Bounds from concavity in the Hubbard model on a two-dimensional net with four-rings, hexagons and three sites per cell at n = 1

Spin-½ electrons move on an infinite two-dimensional lattice with sites A, B and C in each cell. Each cell's bonds, with the far end's cell offset in brackets, are of two types:
  α: A–C, B–C, A–C(0,1), C–B(0,1)
  β: A–B(1,1)
Coordination numbers are 3 for A and B, and 4 for C.

  H = −Σ_bonds t T_ij + Σ_sites (U/2) q_i²,

with T_ij = Σ_σ (c†_iσ c_jσ + h.c.) and q_i = n_i − 1. Here t = 1 and U = 3. There is n = 1 electron per site, and e is the ground-state energy per site. What do energy bounds at other values of U prove about w = ⟨∂H/∂U⟩ per site, in any ground state at U = 3?

Bounds on e and w are rounded outwards (lower ones down, upper ones up), and a tiny safety margin can shift even round values. Gaps come from the printed numbers.

Here w = (1/3)⟨q_i² on A and B⟩ + (1/6)⟨q_i² on C⟩, averaged over equivalent terms. The ground state at U = 3 is a trial state at any other U, so e(U) ≤ e(3) + (U − 3)w. A lower bound at a larger U therefore limits w from below, and one at a smaller U from above.

Lower bounds come from Anderson's argument. In a symmetry-averaged state equivalent terms have equal means, so one cell of H has the same mean as any cluster operator h with the same total coefficient for each type of term. That mean is at least the lowest level of h over all particle numbers. The equivalent sites are A ~ B. The coefficients are optimized on the sites A00 C00 C01 B11, and then on A01 A10 A11 B11 C11 B12 C12 B22, there with T_ij and S_i·S_j allowed on further pairs (S_i the spin at i), in 8 s a point. Sites are named by position, so B10 is site B of cell (1,0). Upper bounds are from mean-field states or strips in matrix-product states of bond dimension up to 64. The gap between the two is given relative to the energy that the upper bound gains over uncorrelated sites, filled at random so as to minimize just the on-site terms. These have energy 0.

At U = 3, with sites numbered from 1 as listed, the coefficients on four sites round to
  h = −4(T_12 + T_13)/2 − T_14 + 3.05 q_1² − 0.05 q_4² + 1.5(q_2² + q_3²)/2.
With 0, 1, 2, … electrons the lowest levels are about 4.50, −0.59, −3.80, −4.239, −4.238, −4.239, −3.80, −0.59, 4.50. The proved minimum gives e ≥ −4.2392/3 ≥ −1.414. A separate certificate, not shown, has less rounded coefficients, and its own minimum over all particle numbers gives −1.413.

At U = 6, the coefficients on four sites round to
  h = −4(T_12 + T_13)/2 − T_14 + 6.07 q_1² − 0.07 q_4² + 3(q_2² + q_3²)/2.
The levels are about 9.00, 1.47, −2.02, −3.018, −3.015, −3.018, −2.02, 1.47, 9.00. The proved minimum gives e ≥ −3.0182/3 ≥ −1.007. A separate certificate with less rounded coefficients gives −1.006.

The table's other lower bounds, including all those on 8 sites, come from separate certificates that are not shown. Unless stated otherwise, what follows uses the better lower bound in each row.
U | lower bound, 4 sites | lower bound, 8 sites | upper bound | gap
0 | −2.001 | −1.708 | – | –
0.75 | −1.836 | −1.532 | – | –
1.5 | −1.683 | −1.371 | −1.168 | 17%
2.25 | −1.543 | −1.225 | – | –
3 | −1.413 | −1.094 | −0.854 | 28%
4.5 | −1.189 | −0.875 | – | –
6 | −1.006 | −0.710 | −0.523 | 36%
9 | −0.742 | −0.497 | – | –
12 | −0.574 | −0.375 | – | –

The chords from U = 3 are:
  to 0: w ≤ (−0.854 + 1.708)/3 ≤ 0.285
  to 0.75: w ≤ (−0.854 + 1.532)/2.25 ≤ 0.302
  to 1.5: w ≤ (−0.854 + 1.371)/1.5 ≤ 0.345
  to 2.25: w ≤ (−0.854 + 1.225)/0.75 ≤ 0.495
  to 4.5: w ≥ (−0.875 + 0.854)/1.5 ≥ −0.014
  to 6: w ≥ (−0.710 + 0.854)/3 ≥ 0.048
  to 9: w ≥ (−0.497 + 0.854)/6 ≥ 0.059
  to 12: w ≥ (−0.375 + 0.854)/9 ≥ 0.053
So 0.059 ≤ w ≤ 0.285, from U = 9 and 0. The trial state has 0.172 (uncertified). With four sites the range is 0.031 to 0.383. The short chord to 4.5 is not the best, and over so small a step the gap 0.24 amounts to 0.16 in w.

At U = 1.5 the best chords go to 6 and 0: w ≥ (−0.710 + 1.168)/4.5 ≥ 0.101 and w ≤ (−1.168 + 1.708)/1.5 ≤ 0.360, against 0.239 in the trial state.
At U = 6 the best chords go to 12 and 2.25: w ≥ (−0.375 + 0.523)/6 ≥ 0.024 and w ≤ (−0.523 + 1.225)/3.75 ≤ 0.188, against 0.066 in the trial state.
These two ranges overlap, so they do not prove that w changes at all. Concavity also fills in the table: e(3.75) is at least the average of −1.094 and −0.875, so at least −0.985, and at most −0.854 + 0.75 × (0.285) ≤ −0.640.